Temple's bound for H₄³⁺ as a piece of the diamond lattice

Nuclei 1–4, each of charge 1, are fixed at (0,1,0), (1,0,1), (2,1,2) and (3,2,1), in units of 4/√3. An electron in ℝ³, at distances r₁, …, r₄ from them, has H = −½Δ − 1/r₁ − 1/r₂ − 1/r₃ − 1/r₄ in atomic units. We enclose its ground energy E from a trial function's mean ⟨H⟩ and variance σ².

Bounds are rounded outwards (lower ones down, upper ones up), and gaps come from the printed numbers. Each basis's ⟨H⟩ and Eckart's numerator are rounded up, and ρ and Eckart's denominator down.

The point group C₂ makes the sites within {1,4} and {2,3} equivalent. The distances, which the sums use unrounded, are
site | to 1 | to 2 | to 3 | to 4 | others' charge/distance, summed | ⟨H⟩ in its 1s orbital
1 | 0 | 4 | 6.53 | 7.66 | 0.534 | −1.03
2 | 4 | 0 | 4 | 6.53 | 0.653 | −1.15

The ground state has no node, so the group leaves it unchanged, and all trial functions below are invariant too. If ρ is at most the next level of that symmetry, then ⟨(H−E)(H−ρ)⟩ ≥ 0, so E ≥ ⟨H⟩ − σ²/(ρ − ⟨H⟩) once ⟨H⟩ < ρ. Birman–Schwinger with N Sturmian shells on each of the 4 sites and a bounded tail certifies these floors under the first three such levels:
N | lowest | second | third | time
2 | −2.01 | −2.00 | −1.21 | 10 ms
4 | −1.37 | −1.31 | −0.849 | 20 ms
6 | −1.26 | −1.12 | −0.775 | 60 ms
8 | −1.23 | −1.07 | −0.758 | 0.2 s
12 | −1.218 | −1.038 | −0.7505 | 2.6 s
So take ρ = −1.04.

As a first trial function u, add up
2e^(−0.4rᵢ²) + 2e^(−2.5rᵢ²) for i = 1,4;
e^(−0.08rᵢ²) + 10e^(−0.4rᵢ²) + 8e^(−2.5rᵢ²) for i = 2,3.
With T = −½Δ and V = T − H, normalized u has ⟨T⟩ = 0.506, ⟨V⟩ = 1.688, ‖Tu‖² = 0.950, 2⟨Tu,Vu⟩ = 3.031 and ⟨V²⟩ = 3.760. So ⟨H⟩ is in [−1.183, −1.182] and σ² = ‖Hu‖² − ⟨H⟩² ≈ 0.950 − 3.031 + 3.760 − 1.398, from unrounded integrals, is at most 0.281, which gives E ≥ −1.183 − 0.281/0.142 ≥ −3.17.

Now give each site Gaussians with exponents 0.02×2.5ʲ, j = 0–31 for s, 1–10 for p, 1–6 for d and 2–4 for f, and keep their combinations of that symmetry; the interval integrals take 2.7 s. Temple uses the Ritz vector, and Lehmann's bound is Temple's maximized over the basis, which grows in j or in angular momentum, whichever gives the smaller σ². The split is the percentage of σ² within 0.12 of a site, from 0.12 to 1.2, and beyond 1.2 (uncertified).
basis | size | ⟨H⟩ | σ² ≤ | split | Temple | Lehmann | its gap/(−E)
s, j≤3 | 8 | −1.147 | 0.234 | 35/53/12 | −3.34 | −3.03 | 155%
s, j≤6 | 14 | −1.195 | 0.187 | 82/14/4 | −2.41 | −2.13 | 77%
s, j≤10 | 22 | −1.197 | 0.0453 | 79/4/17 | −1.49 | −1.47 | 23%
s, j≤15 | 32 | −1.1972 | 0.0131 | 29/12/59 | −1.281 | −1.279 | 6.8%
sp, j≤15 | 92 | −1.2109 | 0.00455 | 78/3/19 | −1.238 | −1.237 | 2.2%
sp, j≤20 | 102 | −1.21096 | 0.00140 | 29/9/62 | −1.2192 | −1.2184 | 0.61%
spd, j≤20 | 162 | −1.21160 | 0.000493 | 76/4/20 | −1.2145 | −1.2143 | 0.22%
spd, j≤25 | 172 | −1.211601 | 0.000164 | 28/13/59 | −1.21256 | −1.21239 | 0.065%
spdf, j≤25 | 214 | −1.211637 | 6.06×10⁻⁵ | 66/9/25 | −1.21200 | −1.21194 | 0.025%
spdf, j≤31 | 226 | −1.2116378 | 2.71×10⁻⁵ | 23/21/56 | −1.211796 | −1.211737 | 0.0082%
In the last row Temple's bound is 2.71×10⁻⁵/0.172 ≈ 0.00016 under ⟨H⟩, and beats the Sturmian floor −1.218.

Raising the top exponent from 4.9 to 191 divides σ² by 4.1 and lifts Temple's bound by 0.92, while the unrounded ⟨H⟩ moves by 0.002. A missing cusp costs variance in proportion to (charge × ψ)² at the site. The best ψ has |ψ| = 0.088 at {1,4} and |ψ| = 0.36 at {2,3}, which, counting every site, predicts shares of 6% and 94%; within 0.12 of the sites, the row s, j≤6 has 5% and 95%.

Leaving out some of the 226 functions moves the two unrounded bounds as follows:
left out | ⟨H⟩ rises by | Lehmann falls by
j>10 | 6.8×10⁻⁶ | 0.17
exponents up to 0.05 | 4.6×10⁻⁶ | 2.8×10⁻⁵
p | 0.0034 | 0.021
d | 0.00054 | 0.0036
f | 3.6×10⁻⁵ | 0.00045
those on {1,4} | 0.0039 | 0.0025
those on {2,3} | 0.11 | 0.19

The second level's floor from N = 4, −1.31, is under E itself and can't serve as ρ. With ρ = −1.12 from N = 6, Temple's last gap would be 0.00030 in place of 0.00016. Ignoring symmetry, ρ couldn't exceed the first excited level, about −1.1255 (uncertified), which would widen the gap at least 1.9-fold. Lehmann's method with two levels under ρ = −0.751 gives E ≥ −1.211674. Its floor for the second level of this symmetry, with the second Ritz value, puts that level in [−1.025764, −1.025728], which is [0.185873, 0.185946] above E. By Eckart's inequality, at most (⟨H⟩ − E)/(ρ − E) ≤ 3.7×10⁻⁵/0.171 ≤ 0.00022 of the last Ritz vector's squared norm lies outside the true state. Altogether −1.211674 ≤ E ≤ −1.2116378.